Raising a lower bound a few operators at a time: three empty orbitals and three lone pairs of metaboric acid with its B–O3 bond stretched to 2.60 Å

Metaboric acid (BHO₂, SMILES OB=O, with its heavy atoms numbered from the left), with its B–O3 bond stretched from 1.20 to 2.60 Å. It lies in the xy plane. We keep 6 electrons in 6 localized RHF/def2-SVP orbitals, and freeze the other 16. Filled in the mean field: 1 = sp(B), 2 = pz(O3), 3 = p(O3). Empty: 4 = p(B), 5 = pz(B), 6 = p′(O3).

Let a_p and b_p remove an up and a down electron from orbital p, and E_pq = a_p†a_q + b_p†b_q. Then H = Σ h_pq E_pq + ½ Σ (pq|rs) (E_pq E_rs − δ_qr E_ps) is defined by these rounded integrals, with h_pq = h_qp and (pq|rs) = (qp|rs) = (rs|pq). Any others are set to zero. That can drop small repulsion integrals, apart from their mean field, which we add to h. With that and the rounding, this H is only a model of the active space. Energies are in millihartree.
h11 = −1921, h22 = −3210, h33 = −3210, h44 = −1396, h55 = −1361, h66 = −3154, h14 = −7, h16 = 354, h25 = 69, h34 = 71, h46 = 2
(11|11) = 475, (11|22) = 260, (11|33) = 260, (11|44) = 425, (11|55) = 420, (11|66) = 294, (22|22) = 795, (22|33) = 716, (22|44) = 193, (22|55) = 192, (22|66) = 698, (33|33) = 795, (33|44) = 194, (33|55) = 191, (33|66) = 698, (44|44) = 479, (44|55) = 431, (44|66) = 220, (55|55) = 474, (55|66) = 217, (66|66) = 758
(12|12) = 3, (13|13) = 3, (14|14) = 73, (15|15) = 71, (16|16) = 46, (23|23) = 40, (25|25) = 2, (26|26) = 38, (34|34) = 2, (36|36) = 38, (45|45) = 23, (46|46) = 6, (56|56) = 6
(11|16) = 55, (11|25) = 5, (11|34) = 5, (22|14) = 2, (22|16) = −107, (22|25) = −28, (22|34) = −25, (33|14) = 2, (33|16) = −107, (33|25) = −24, (33|34) = −29, (44|14) = 3, (44|16) = 64, (44|25) = 6, (44|34) = 8, (55|16) = 63, (55|25) = 7, (55|34) = 7, (66|14) = 2, (66|16) = −111, (66|25) = −22, (66|34) = −23, (66|46) = 2
(12|15) = 4, (12|26) = −9, (13|14) = 4, (13|36) = −9, (14|46) = 21, (15|56) = 20, (16|25) = 7, (16|34) = 7, (23|24) = −2, (23|35) = −2, (26|56) = −2, (36|46) = −2

E₀ is the lowest energy of this finite-basis H for 6 electrons with total spin 0. ⟨H⟩ is linear in the moments γ_pq = ⟨E_pq⟩ and Γ(pq|rs) = ⟨E_pq E_rs⟩ − δ_qr γ_ps, the spin-free one- and two-electron reduced density matrices (RDMs). As H is real, we can take the state to be real, with γ_pq = γ_qp and Γ(pq|rs) = Γ(rs|pq) = Γ(qp|sr). Minimizing ⟨H⟩ over all values of the moments that meet a chosen set of necessary conditions is a semidefinite program, and gives a lower bound (the variational 2-RDM method, or bootstrap).

Our operators are the excitations E_pq, the triplet excitations M_pq = √6 b_p†a_q, the singlet pairs S_pq = b_q a_p + b_p a_q, the triplet pairs T_pq = √6 a_q a_p, the hole pairs S† and T†, and c_p = √2 a_p and c†. The square roots only clear fractions. Averaging a state over all directions of its spin leaves γ and Γ unchanged, so we always do so, for trial states too. Then γ and Γ determine the averages of our operators' products. Normal ordering gives
⟨E_pq†E_rs⟩ = δ_pr γ_qs + Γ(qp|rs)
⟨M_pq†M_rs⟩ = 3δ_pr γ_qs − Γ(qp|rs) − 2Γ(qs|rp)
⟨S_pq†S_rs⟩ = Γ(pr|qs) + Γ(ps|qr)
For holes, add 2δ_pq w_rs + 2δ_rs w_pq − δ_ps w_rq − δ_rq w_ps to each Γ(pq|rs), where w = δ − γ.

The N-representability conditions that we impose are:
- Sum rules, two for the number of electrons and one for the total spin: Σ γ_pp = 6, Σ_r Γ(pq|rr) = 5γ_pq and Σ_r Γ(pr|rq) = −γ_pq.
- Box bounds: 0 ≤ γ_pp ≤ 2, 0 ≤ Γ(pp|qq) ≤ 4, and any other γ is within ±1 and Γ within ±2.
- ⟨A†A⟩ ≥ 0 for each single operator A above.
- The square O†O has ⟨O†O⟩ ≥ 0 for every real combination O of the operators in a chosen basis, so that their moment matrix ⟨A†B⟩ is positive semidefinite. It has a block for each type of operator, and the constant 1 counts as type E. Complete blocks give the P (S, T), Q (S†, T†) and G (E, M) conditions.

This H is small enough to diagonalize, so we do that first. To make a trial state, we take the main kets of the exact lowest state, and optimize and round their amplitudes. This trial state, which we don't normalize, gives an upper bound. In its kets, pq creates the singlet pair a_p†b_q† + a_q†b_p†, and pp creates a_p†b_p†.
ψ = 50|11 22 33⟩ − 15|11 22 66⟩ − 15|11 33 66⟩ − 6|22 33 44⟩ − 6|22 33 55⟩ − 4|16 22 34⟩ + 2|11 22 34⟩ − 2|14 22 36⟩ − 2|16 25 33⟩ − 2|22 33 66⟩ + 2|22 44 66⟩ + 2|22 55 66⟩ + 2|33 44 66⟩ + 2|33 55 66⟩ + |11 25 33⟩
Its energy is U ≈ −9809.391, and its correlation energy, counted from its first ket, is 44. The orbitals hold 1.92, 1.84, 1.83, 0.05, 0.03 and 0.32 electrons, each rounded separately. By the gap we mean U minus the lower bound, and by a gain or loss a rise or fall of the lower bound. We also solve with complete blocks beforehand, and use that bound and E₀ to judge our progress and decide when to stop.

We start with the operators that act only within orbitals {1, 4}, {2, 6} or {3, 5}:
Complete blocks: c, c†
Block E: 1, E11, E14, E22, E26, E33, E35, E41, E44, E53, E55, E62, E66
Block M: M11, M14, M22, M26, M33, M35, M41, M44, M53, M55, M62, M66
Block S: S11, S14, S22, S26, S33, S35, S44, S55, S66
Block S†: S11†, S14†, S22†, S26†, S33†, S35†, S44†, S55†, S66†
Block T: T14, T26, T35
Block T†: T14†, T26†, T35†
The bound is then −13316.

At each step we look for single operators or small groups that would rule out the current minimizer, and shortlist them, mainly by cheap estimates that use ψ. We try each candidate by solving again, and keep the one that raises the bound most per operator. Those that we show or work through are picked afterwards: the winner, and a sample that favours large gains and violations. Choices are made before rounding, and ties or very near ties are broken arbitrarily. Gains, losses and computed bounds follow from the rounded gaps, so a very small gain or loss shows as zero. Moments, matrix entries, weights and other diagnostics are each rounded from unrounded values, so they can disagree in the last digits, or show as zero when small. Numbers are computed in floating point unless they are called proved. Proved bounds are rounded outwards, and the windows between them come from the printed numbers, as do percentages. By the minimizer we mean the optimal moments, taken near their analytic centre if they aren't unique.

In tables, O combines the new operators, and perhaps some already in the basis, so that its square has a negative average at the minimizer.

Steps 1 to 7, showing only what we keep:
step | gap | add | O | ⟨O†O⟩ | in ψ | gain
1 | 3507 | E16 | E16 + E55 | −3.9 | 0.10 | 1942
2 | 1565 | E34 | E34 + 0.7 E44 + 0.7 E55 | −5.5 | 0.10 | 401
3 | 1164 | E25 | E25 + 0.7 E44 + 0.7 E55 | −5.4 | 0.08 | 392
4 | 772 | M16 | M16 − M55 | −7.4 | 0.06 | 244
5 | 528 | S16 | S16 + 0.8 S44 + 0.7 S55 | −11 | 0.4 | 227
6 | 301 | E61 | E25 + 0.8 E61 | −2.2 | 0.85 | 111
7 | 190.1 | E13 | E14 + 0.9 E13 | −4.1 | 0.09 | 37.0

Step 8. The gap is 153.1. We try 30 candidates, and show 7.
add | O | ⟨O†O⟩ | in ψ | gain
E45 | E35 + E45 | −3.8 | 0.04 | 7.7
M23 | M35 + 0.9 M23 | −10 | 0.4 | 7.8
M25 | M25 − 0.9 M11 | −7.2 | 0.06 | 31.6
M46, M63, M64 | M66 − 0.9 M46 − 0.7 M64 − 0.5 M63 | −23 | 2.3 | 13.2
S25 | S25 − 0.7 S33 − 0.7 S66 | −10 | 1.2 | 29.6
S25† | S25† − S33† | −7.3 | 0.46 | 32.3
S56† | S26† − 0.8 S56† | −2.5 | 1.1 | 6.9
We keep S25†, which puts a singlet pair into pz(O3) and pz(B).

The dual solution is a certificate: it writes ⟨H⟩ as the bound plus nonnegative terms, such as weighted squares. A term's slack is its value in ψ, so the slacks add up to the gap and show where the bound, or ψ, falls short. In a tight certificate, an operator's square can therefore have a large weight only if the operator nearly annihilates ψ. A certificate's split into squares isn't unique, so squares that we quote in different places can come from different splits.

Step 9. The gap is 120.8. We try 30 candidates, and show 9.
(a) The minimizer has Γ(26|65) = 2 (0.00 in ψ; coefficient −4 in ⟨H⟩, counting every term with this moment), γ55 = 0.11, γ66 = 0.82, Γ(22|55) = 0.11, Γ(25|52) = 0.11, Γ(25|66) = 0.02 and Γ(66|66) = 0.75. For O = M25 + M66,
⟨O†O⟩ = [3γ55 − 2Γ(22|55) − Γ(25|52)] + [3γ66 − 3Γ(66|66)] − 2[Γ(25|66) + 2Γ(26|65)] = 0.00 + 0.21 − 8.04 = −7.83, against 0.07 in ψ.
Adding M25 would constrain Γ(12|51), Γ(23|35) and Γ(26|65), whose box-bound terms have slack 16 + 8 + 8 = 32. It gains 31.2.
(b) The minimizer has Γ(23|35) = 2 (−0.03 in ψ; coefficient −4 in ⟨H⟩). For A = S23† and B = S35†,
⟨A†A⟩ = 2 − γ22 − γ33 + Γ(22|33) + Γ(23|32) = 0
⟨A†B⟩ = −γ25 + Γ(23|35) + Γ(25|33) = 1.99, ⟨B†B⟩ = 2 − γ33 − γ55 + Γ(33|55) + Γ(35|53) = 0.63
So O = A − 0.9B has ⟨O†O⟩ = −3.1, against 0.13 in ψ.
Adding S23† would constrain Γ(23|35), whose box-bound term has slack 8. It gains 7.6.
(c) The minimizer has Γ(36|46) = 2 (−0.02 in ψ; coefficient −4 in ⟨H⟩), Γ(33|44) = 0.43 and Γ(34|43) = 0.43. For O = S34 − 0.9 S66,
⟨O†O⟩ = [Γ(33|44) + Γ(34|43)] + 1.62Γ(66|66) − 3.6Γ(36|46) = 0.86 + 1.22 − 7.20 = −5.12, against 0.61 in ψ.
Adding S34 would constrain Γ(36|46) and Γ(23|24), whose box-bound terms have slack 8 + 8 = 16. It gains 17.1.
Gains from other candidates: E45 → 7.8; M46 → 7.6; M64 → 7.4; S46 → 15.7; S56 → 6.9; S34† → 20.0.
We keep M25, which moves an electron from pz(B) to pz(O3) and flips its spin. Since M25 takes an electron from the nearly empty pz(B), it nearly annihilates ψ, and its square averages to only 0.0077 there. The new certificate has M25 in the square of M25 − 0.23 M11 + 0.1 M33 + 0.1 M66 + …, with weight 8.9, and its cross terms with M25 supply −3.6 of the coefficient −4 of Γ(26|65) in ⟨H⟩.

Step 10. The gap is 89.6. We try 30 candidates, and show 8.
Slack in each block or other part of the certificate, leaving out any that rounds to zero: box bounds 32, single operators 6, E 21, M 2, S 24, S† 5.
Terms with most slack, taking at most one from each block: the square of S16 + 0.6 S55 + 0.52 S11 + 0.42 S44 + … with weight 19 has 23; the square of E33 + 0.99 E22 + 0.94 E66 − 4.08 + … with weight 252 has 12; 4.0(2 − Γ(36|46)) has 8.
The minimizer has Γ(46|66) = −2 (0.00 in ψ; coefficient 4 in ⟨H⟩), γ44 = 0.42, γ46 = −0.11, γ66 = 0.80, Γ(44|66) = 0.49, Γ(46|64) = −0.16 and Γ(66|66) = 0.70. For O = M64 − M66,
⟨O†O⟩ = [3γ44 − 2Γ(44|66) − Γ(46|64)] + [3γ66 − 3Γ(66|66)] − 2[3γ46 − 3Γ(46|66)] = 0.44 + 0.30 − 11.34 = −10.60, against 0.1 in ψ.
Adding M64 gains 7.1.
Other candidates:
add | O | ⟨O†O⟩ | in ψ | gain
E45 | E35 + E45 | −3.9 | 0.04 | 7.7
M31 | M14 − M31 | −3.4 | 0.61 | 2.9
M46 | M66 − 0.9 M46 | −9.2 | 0.80 | 7.4
S34 | S34 − 0.9 S66 | −5.2 | 0.61 | 17.2
S45 | S35 + S45 | −4.0 | 0.03 | 8.1
S34† | S22† − 0.9 S34† | −6.0 | 0.44 | 19.9
T45 | T45 − 0.9 T35 | −3.2 | 0.08 | 7.7
We keep S34†, which puts a singlet pair into p(O3) and p(B).

If a square averages to −v at the minimizer, forcing it up to zero should raise the bound by about kv²/2, where k is its stiffness. A new operator often gains more than that, since it allows other squares too. One extra solve gives the stiffness of every square: 1/k = gᵀ(∇²Φ)⁻¹g, where g is the gradient of that average with respect to the independent moments, and Φ = −μ Σ log det is the interior-point solver's barrier, summed over the blocks and scalar inequalities, at the central path's point with μ = gap/200. These estimates can be a poor guide, so we leave them out at steps where box bounds account for much of the gap.

Step 11. The gap is 69.7. We try 28 candidates, and show 10.
(a) The minimizer has Γ(46|66) = −2 (0.00 in ψ; coefficient 4 in ⟨H⟩), Γ(44|66) = 0.48, Γ(46|64) = −0.16 and Γ(66|66) = 0.69. For O = S46 + 0.9 S66,
⟨O†O⟩ = [Γ(44|66) + Γ(46|64)] + 1.62Γ(66|66) + 3.6Γ(46|66) = 0.32 + 1.12 − 7.20 = −5.76, against 0.52 in ψ.
Adding S46 would give the enlarged matrix the lowest eigenvalue −3.6, whose eigenvector's square has stiffness 0.46, which suggests a gain of 3.0. It gains 15.2.
(b) The minimizer has Γ(35|54) = −2 (0.00 in ψ; coefficient 0 in ⟨H⟩), γ55 = 0.11, Γ(35|53) = −0.08 and Γ(45|54) = 0. For O = E35 + E45,
⟨O†O⟩ = [γ55 + Γ(35|53)] + [γ55 + Γ(45|54)] + 2Γ(35|54) = 0.03 + 0.11 − 4.00 = −3.86, against 0.04 in ψ.
Adding E45 would give eigenvalue −1.9 and stiffness 34, so we expect 61. It gains 7.8.
Gains from other candidates: M12 → 1.8; M45 → 7.8; M46 → 7.4; M64 → 7.2; S12† → 0.6; S16† → 13.3; T45 → 7.8; T13†, T36† and T46† → 0.0.
We keep S46, which takes a singlet pair from p(B) and p′(O3). Since S46 takes an electron from the nearly empty p(B), it nearly annihilates ψ, and its square averages to only 0.028 there. The new certificate has S46 in the square of S14 + 0.43 S46 + 0.05 S66 + …, with weight 50, and its cross terms with S46 supply all of the coefficient 42 of Γ(14|46) in ⟨H⟩.

Step 12. The gap is 54.5. We try 27 candidates, and show 9.
Slack by part: box bounds 8, single operators 6, E 15, M 1, S 20, S† 5.
Terms with most slack: the square of S16 + 0.61 S55 + 0.59 S44 + 0.45 S11 + … with weight 18 has 18; the square of E33 + E22 + 0.96 E66 − 4.16 + … with weight 243 has 12; 4.0(2 + Γ(35|54)) has 8.
(a) The minimizer has Γ(35|54) = −2 (0.00 in ψ; coefficient 0 in ⟨H⟩), γ55 = 0.25, Γ(35|53) = −0.13 and Γ(45|54) = 0. For O = E35 + E45,
⟨O†O⟩ = [γ55 + Γ(35|53)] + [γ55 + Γ(45|54)] + 2Γ(35|54) = 0.12 + 0.25 − 4.00 = −3.63, against 0.04 in ψ.
Adding E45 would give eigenvalue −1.8 and stiffness 40, so we expect 65, except that a gain can't exceed the gap. It gains 7.3.
(b) The minimizer has Γ(12|62) = 0.32 (0.00 in ψ; coefficient −18 in ⟨H⟩) and Γ(22|22) = 1.42 (1.84 in ψ). For A = S16†, B = S22† and C = S66†,
⟨A†A⟩ = 2 − γ11 − γ66 + Γ(11|66) + Γ(16|61) = 0.20
⟨A†B⟩ = 2Γ(12|62) = 0.65, ⟨B†B⟩ = 4 − 4γ22 + 2Γ(22|22) = 0.30
⟨A†C⟩ = −2γ16 + 2Γ(16|66) = 0.64, ⟨B†C⟩ = 2Γ(26|26) = −0.80, ⟨C†C⟩ = 4 − 4γ66 + 2Γ(66|66) = 2.42
So O = A − B − 0.5C has ⟨O†O⟩ = −1.6, against 0.19 in ψ.
Adding S16† would give eigenvalue −1.0 and stiffness 8.3, so we expect 4.2. It gains 13.1.
Gains from other candidates: M34 → 9.2; M43 → 5.5; M64 → 0.1; S45 → 8.0; S12† → 2.0; S45† → 4.6; T45 → 7.8.
We keep S16†, which puts a singlet pair into sp(B) and p′(O3). The new certificate has S16† in the square of S16† − 0.53 S66† − 0.45 S33† − 0.45 S22† + …, with weight 10, and its cross terms with S16† supply all of the coefficient −18 of Γ(12|62) in ⟨H⟩.

Step 13. The gap is 41.4. We try 27 candidates, and show 12.
(a) The minimizer has Γ(35|54) = −2 (0.00 in ψ; coefficient 0 in ⟨H⟩), γ33 = 1.68, γ55 = 0.26, Γ(33|44) = 0.15, Γ(34|43) = 0.15, Γ(34|55) = −0.03 and Γ(55|55) = 0.04. For O = M55 − 0.6 M43,
⟨O†O⟩ = [3γ55 − 3Γ(55|55)] + 0.36[3γ33 − 2Γ(33|44) − Γ(34|43)] + 1.2[Γ(34|55) + 2Γ(35|54)] = 0.66 + 1.65 − 4.84 = −2.53, against 2.0 in ψ.
Adding M43 would give eigenvalue −2.7 and stiffness 1.2, so we expect 4.4. It gains 5.1.
(b) The minimizer has Γ(35|53) = −0.15 and Γ(45|54) = 0. For O = E35 + E45,
⟨O†O⟩ = [γ55 + Γ(35|53)] + [γ55 + Γ(45|54)] + 2Γ(35|54) = 0.11 + 0.26 − 4.00 = −3.63, against 0.04 in ψ.
Adding E45 would give eigenvalue −1.8 and stiffness 44, so we expect 71, except that a gain can't exceed the gap. It gains 7.3.
(c) The minimizer has γ44 = 0.15. For O = M34 − 0.9 M55,
⟨O†O⟩ = [3γ44 − 2Γ(33|44) − Γ(34|43)] + 0.81[3γ55 − 3Γ(55|55)] + 1.8[Γ(34|55) + 2Γ(35|54)] = 0.00 + 0.53 − 7.25 = −6.72, against 0.03 in ψ.
Adding M34 would give eigenvalue −4.8 and stiffness 0.52, so we expect 6.0. It gains 8.9.
Gains from other candidates: E21 → 0.5; M31 → 0.2; M45 → 7.4; S25 → 0.4; S34 → 0.6; S45 → 8.0; S12† → 3.0; S45† → 5.0; T45 → 7.7.
We keep M34, which moves an electron from p(B) to p(O3) and flips its spin. The new certificate has M34 in the square of M34 − 0.51 M11 − 0.5 M44 − 0.49 M33 + …, with weight 4.0, and its cross terms with M34 supply 4.1 of the coefficient 10 of Γ(11|34) in ⟨H⟩.

Step 14. The gap is 32.5. We try 30 candidates, and show 10.
Slack by part: single operators 5.9, E 12.4, M 1.3, S 5.6, S† 7.3.
Terms with most slack: the square of E33 + E22 + 0.95 E66 − 4.08 + … with weight 256 has 10; the square of S11† − 0.91 S16† + 0.5 S66† + 0.19 S25† + … with weight 8.0 has 6; the square of S44 + 0.94 S55 + 0.4 S11 + 0.26 S16 + … with weight 42 has 5.
The minimizer has Γ(16|63) = −0.20 (0.00 in ψ; coefficient 0 in ⟨H⟩) and γ66 = 0.51 (0.32 in ψ). For A = S36† and B = S16†,
⟨A†A⟩ = 2 − γ33 − γ66 + Γ(33|66) + Γ(36|63) = 0
⟨A†B⟩ = −γ13 + Γ(13|66) + Γ(16|63) = −0.36, ⟨B†B⟩ = 2 − γ11 − γ66 + Γ(11|66) + Γ(16|61) = 0.17
So O = A + 0.8B has ⟨O†O⟩ = −0.47, against 0.054 in ψ.
Adding S36† would give eigenvalue −0.38 and stiffness 0.10, so we expect less than 0.1. It gains 0.0. The new minimizer satisfies this square mainly by moving Γ(16|63) from −0.20 to 0.15.
Other candidates:
add | lowest eigenvector of the enlarged matrix | eigenvalue −v | eigenvector's square in ψ | k | kv²/2 | gain
E52 | 0.8 E16 + 0.3 E52 + 0.2 E11 − 0.2 E34 + … | −0.21 | 0.22 | 3.8 | 0.1 | 2.8
M13 | 0.7 M13 + 0.6 M33 − 0.3 M66 − 0.2 M22 + … | −0.93 | 0.12 | 0.13 | 0.1 | 0.0
M13, M31 | 0.5 M33 + 0.5 M13 + 0.5 M31 − 0.3 M66 + … | −1.5 | 0.18 | 0.077 | 0.1 | 0.2
M31 | 0.7 M31 + 0.5 M33 − 0.3 M66 − 0.3 M14 + … | −0.84 | 0.24 | 0.19 | 0.1 | 0.0
M45 | M35 − 0.3 M45 − 0.06 M53 | −0.063 | 0.032 | 47 | 0.1 | 0.2
S25 | 0.7 S44 − 0.6 S25 − 0.2 S14 − 0.1 S55 + … | −0.53 | 0.020 | 1.7 | 0.2 | 0.5
S12† | 0.8 S26† − 0.6 S12† | −0.28 | 0.004 | 68 | 2.7 | 3.0
T13, T36, T46 | 0.8 T14 + 0.5 T36 + 0.4 T46 − 0.2 T13 | −0.32 | 0.20 | 3.6 | 0.2 | 0.7
T36†, T46† | 0.8 T36† + 0.6 T14† + 0.1 T46† | −0.26 | 0.11 | 18 | 0.6 | 0.8
We keep S12†, which puts a singlet pair into sp(B) and pz(O3).

Step 15. The gap is 29.46. We try 29 candidates, and show 8.
The minimizer has Γ(13|66) = 0.29 (0.00 in ψ; coefficient 0 in ⟨H⟩) and γ11 = 1.70 (1.92 in ψ). For A = E31, B = E44, C = E66 and D = E55,
⟨A†A⟩ = γ11 + Γ(13|31) = 0.148
⟨A†B⟩ = Γ(13|44) = 0.008, ⟨B†B⟩ = γ44 + Γ(44|44) = 0.179
⟨A†C⟩ = Γ(13|66) = 0.292, ⟨B†C⟩ = Γ(44|66) = 0.225, ⟨C†C⟩ = γ66 + Γ(66|66) = 0.892
⟨A†D⟩ = Γ(13|55) = −0.001, ⟨B†D⟩ = Γ(44|55) = 0, ⟨C†D⟩ = Γ(55|66) = 0.206, ⟨D†D⟩ = γ55 + Γ(55|55) = 0.246
So O = A + 0.6B − 0.6C + 0.5D has ⟨O†O⟩ = −0.032, against 0.41 in ψ.
Adding E31 would give eigenvalue −0.068 and stiffness 2.8, so we expect 0.01. It gains 0.09.
Other candidates:
add | eigenvector | −v | in ψ | k | kv²/2 | gain
E52 | 0.8 E16 − 0.3 E34 + 0.3 E52 + 0.3 E55 + … | −0.14 | 0.16 | 2.9 | 0.03 | 1.97
M45 | 0.9 M35 − 0.3 M45 − 0.06 M53 | −0.056 | 0.037 | 49 | 0.08 | 0.22
M54 | 0.8 M35 + 0.6 M54 + … | −0.83 | 0.058 | 0.59 | 0.20 | 0.20
S25 | 0.7 S44 − 0.6 S25 − 0.1 S55 − 0.1 S14 + … | −0.67 | 0.023 | 1.5 | 0.34 | 0.50
S36† | 0.7 S36† − 0.6 S16† − 0.2 S34† + 0.1 S66† + … | −0.22 | 0.084 | 0.088 | <0.01 | 0.01
S56† | 0.7 S12† − 0.6 S26† + 0.3 S56† + … | −0.18 | 0.17 | 0.31 | 0.01 | 0.00
T36† | 0.9 T36† + 0.5 T14† | −0.092 | 0.052 | 14 | 0.06 | 0.10
We keep E52, which moves an electron from pz(O3) to pz(B). The new certificate has E52 in the square of E33 + 0.98 E66 − 0.06 E52 − 4.09 + …, with weight 61, and its cross terms with E52 supply 32 of the coefficient 138 of γ25 in ⟨H⟩.

Step 16. The gap is 27.49. We try 29 candidates, and show 12.
(a) The minimizer has Γ(35|45) = 0.31 (0.00 in ψ; coefficient 0 in ⟨H⟩), Γ(33|55) = 0.35 (0.06 in ψ), γ44 = 0.13, γ55 = 0.18, Γ(35|53) = −0.16, Γ(44|55) = 0 and Γ(45|54) = 0. For O = M35 + 0.8 M54,
⟨O†O⟩ = [3γ55 − 2Γ(33|55) − Γ(35|53)] + 0.64[3γ44 − 2Γ(44|55) − Γ(45|54)] − 4.8Γ(35|45) = 0.00 + 0.25 − 1.49 = −1.24, against 0.10 in ψ.
Adding M54 would give eigenvalue −0.77 and stiffness 0.57, so we expect 0.17. It gains 0.17.
(b) The minimizer has Γ(24|54) = 0.39 (0.00 in ψ; coefficient 0 in ⟨H⟩), Γ(22|55) = 0.14, Γ(25|52) = 0.10 and Γ(44|44) = 0.05. For O = S44 − 0.9 S25,
⟨O†O⟩ = 2Γ(44|44) + 0.81[Γ(22|55) + Γ(25|52)] − 3.6Γ(24|54) = 0.10 + 0.19 − 1.40 = −1.11, against 0.09 in ψ.
Adding S25 would give eigenvalue −0.71 and stiffness 1.6, so we expect 0.40. It gains 0.40.
(c) The minimizer has Γ(13|46) = −0.21 (−0.01 in ψ; coefficient 0 in ⟨H⟩), Γ(14|46) = −0.09 (0.00 in ψ; coefficient 42 in ⟨H⟩), Γ(46|64) = −0.11 (0.00 in ψ; coefficient 6 in ⟨H⟩), γ33 = 1.80, γ34 = 0.05, Γ(13|31) = −1.55, Γ(13|41) = −0.16 and Γ(14|41) = −0.03. For O = E64 + 0.7 E13 + 0.6 E14,
⟨O†O⟩ = [γ44 + Γ(46|64)] + 0.49[γ33 + Γ(13|31)] + 0.36[γ44 + Γ(14|41)] + 1.4Γ(13|46) + 1.2Γ(14|46) + 0.84[γ34 + Γ(13|41)] = 0.02 + 0.12 + 0.04 − 0.29 − 0.11 − 0.09 = −0.31, against 0.088 in ψ.
Adding E64 would give eigenvalue −0.20 and stiffness 10, so we expect 0.20. It gains 1.49.
Gains from other candidates: E43 → 1.23; E54 → 0.11; E65 → 0.02; M15 → 0.00; M31 → 0.01; M36 → 0.00; M45 → 0.19; T36† → 0.08; T36† and T46† → 0.27.
We keep E64, which moves an electron from p(B) to p′(O3).

Steps 17 and 18, showing only what we keep:
step | gap | add | O | ⟨O†O⟩ | in ψ | gain
17 | 26.00 | E43 | E16 − 0.6 E34 + 0.3 E43 + 0.2 E11 + 0.2 E52 − 0.2 E66 | −0.066 | 0.23 | 0.92
18 | 25.08 | E12, E15, E65 | E15 + 0.8 E65 + 0.4 E12 | −0.43 | 0.060 | 4.16

With 20 operators added, the bound is −9830.31 and the gap is 20.92. We stop here to keep the program small.

To judge what completing one block would gain, we can add up kv²/2 over the negative eigenvectors that it would have at the last minimizer:
block | lowest eigenvalue | Σ kv²/2 | gain
E | −0.37 | 0.10 | 4.11
M | −1.1 | 0.30 | 6.22
S | −0.71 | 0.89 | 5.67
S† | −0.33 | 0.02 | 1.59
T | −0.10 | 0.01 | 0.18
T† | −0.070 | <0.01 | 0.09
Completing every block, which gives all of P, Q and G, would leave a gap of 10.22. Adding the T1 and T2 conditions as well, ⟨O†O + OO†⟩ ≥ 0 for every cubic O, would leave 2.326.

To see which of the first 17 choices still matter, we take each out of the final basis in turn:
operators | gain when added | loss if removed now
E16 | 1942 | 179.8
E34 | 401 | 30.5
E25 | 392 | 27.8
M16 | 244 | 3.07
S16 | 227 | 29.2
E61 | 111 | 39.8
E13 | 37.0 | 0.86
S25† | 32.3 | 23.8
M25 | 31.2 | 8.53
S34† | 19.9 | 19.0
S46 | 15.2 | 1.74
S16† | 13.1 | 13.6
M34 | 8.9 | 8.95
S12† | 3.0 | 0.56
E52 | 1.97 | 1.17
E64 | 1.49 | 1.38
E43 | 0.92 | 1.21

Call an orbital full if it holds over 1.5 electrons in ψ, empty if under 0.5, and otherwise half-full. This is what the bound loses when a whole class of operators is taken out of the basis, leaving aside the constant and any linear operators:
block | takes electrons from | puts them into | operators | loss
E | full | full | 5 | 984
E | empty | full | 7 | 295
E | full | empty | 6 | 83.1
E | empty | empty | 5 | 998
M | full | full | 3 | 3.20
M | empty | full | 6 | 19.1
M | full | empty | 3 | 0.01
M | empty | empty | 3 | 9.5
S | full, full | – | 3 | 24.8
S | empty, full | – | 4 | 33.6
S | empty, empty | – | 4 | 50.3
S† | – | full, full | 4 | 98.6
S† | – | empty, full | 6 | 56.7
S† | – | empty, empty | 3 | 43.1
T | empty, full | – | 3 | 0.00
T† | – | empty, full | 3 | 0.00

A cheaper search takes the candidate with the highest score per operator at each step, without trying the others. Let −v be the lowest eigenvalue that the candidate's block would have at the minimizer, and s the average in ψ of that eigenvector's square. To offset the factors √6, we divide the violations in blocks M, T and T† by 3 before comparing them. From the same start, each score picks up to 13 operators, and stops sooner if it finds no candidate that fits. These are its picks, and the gap after each:
By the violation v: S16† → 2647; S34† → 2502; S25† → 2349; S46 → 2114; S13 → 2068; S23† → 2046; E25 → 1814; E16 → 557; E34 → 294.5; S45 → 285.3; E61 → 205.0; S56 → 197.9; S15 → 71.0.
By the relative violation v/(v + s): S12† → 3298; S45 → 3282; M25 → 3103; T12† → 3020; M34 → 2778; M16 → 2215; T46 → 2152; E25 → 1938; S56 → 1938; S36† → 1897; S13† → 1640; T45 → 1582; T13† → 1516.
By their product v²/(v + s): S16† → 2647; S34† → 2502; S25† → 2349; S46 → 2114; E25 → 1869; E16 → 608; E34 → 323; M34 → 293.9; M25 → 265.2; M16 → 144.5; E61 → 58.4; S16 → 32.6; S25 → 32.1.
The search above left 32.5 after 13 operators.

The sum-of-squares certificate for the conditions that we chose, rounded to rational numbers and verified in exact arithmetic, proves E₀ ≥ −9830.32. These are some of its main squares:
weight | operator | slack
305 | E33 + E22 + 0.97 E66 − 4.17 + … | 6.0
63 | S44 + 0.2 S11 + 0.15 S16 + 0.08 S55 + … | 1.7
61 | S55 + 0.2 S11 + 0.15 S16 + … | 1.8
32 | S11† + 0.17 S66† + 0.15 S55† + 0.14 S44† + … | 1.8
19 | S33† + 0.52 S22† + 0.49 S66† − 0.24 S16† + … | 0.2
14 | S22† + 0.3 S66† − 0.15 S16† + 0.03 S34† + … | 0.02
The sum E22 + E33 + E66 counts the electrons in pz(O3), p(O3) and p′(O3) together, and that number fluctuates much less than its parts: its variance is 0.0083 in ψ, against 0.29 for E33 alone.
To see why S44 and S11 go together, note that S44|22 33 44⟩ = S11|11 22 33⟩. These kets have amplitudes −6 and 50 in ψ, so they cancel in S44 + 0.12 S11. Its square averages to 0.00029 in ψ, against 0.056 for S44 alone.
Note that S55|22 33 55⟩ = S11|11 22 33⟩. These kets have amplitudes −6 and 50 in ψ, so they cancel in S55 + 0.12 S11. Its square averages to 0.00029 in ψ, against 0.056 for S55 alone.

With the trial state, we have proved −9830.32 ≤ E₀ ≤ −9809.39, a window of 20.93, or 48% of ψ's correlation energy. Our earlier diagonalization gave E₀ ≈ −9810.95, so the lower bound is off by 19.37 and the upper by 1.56.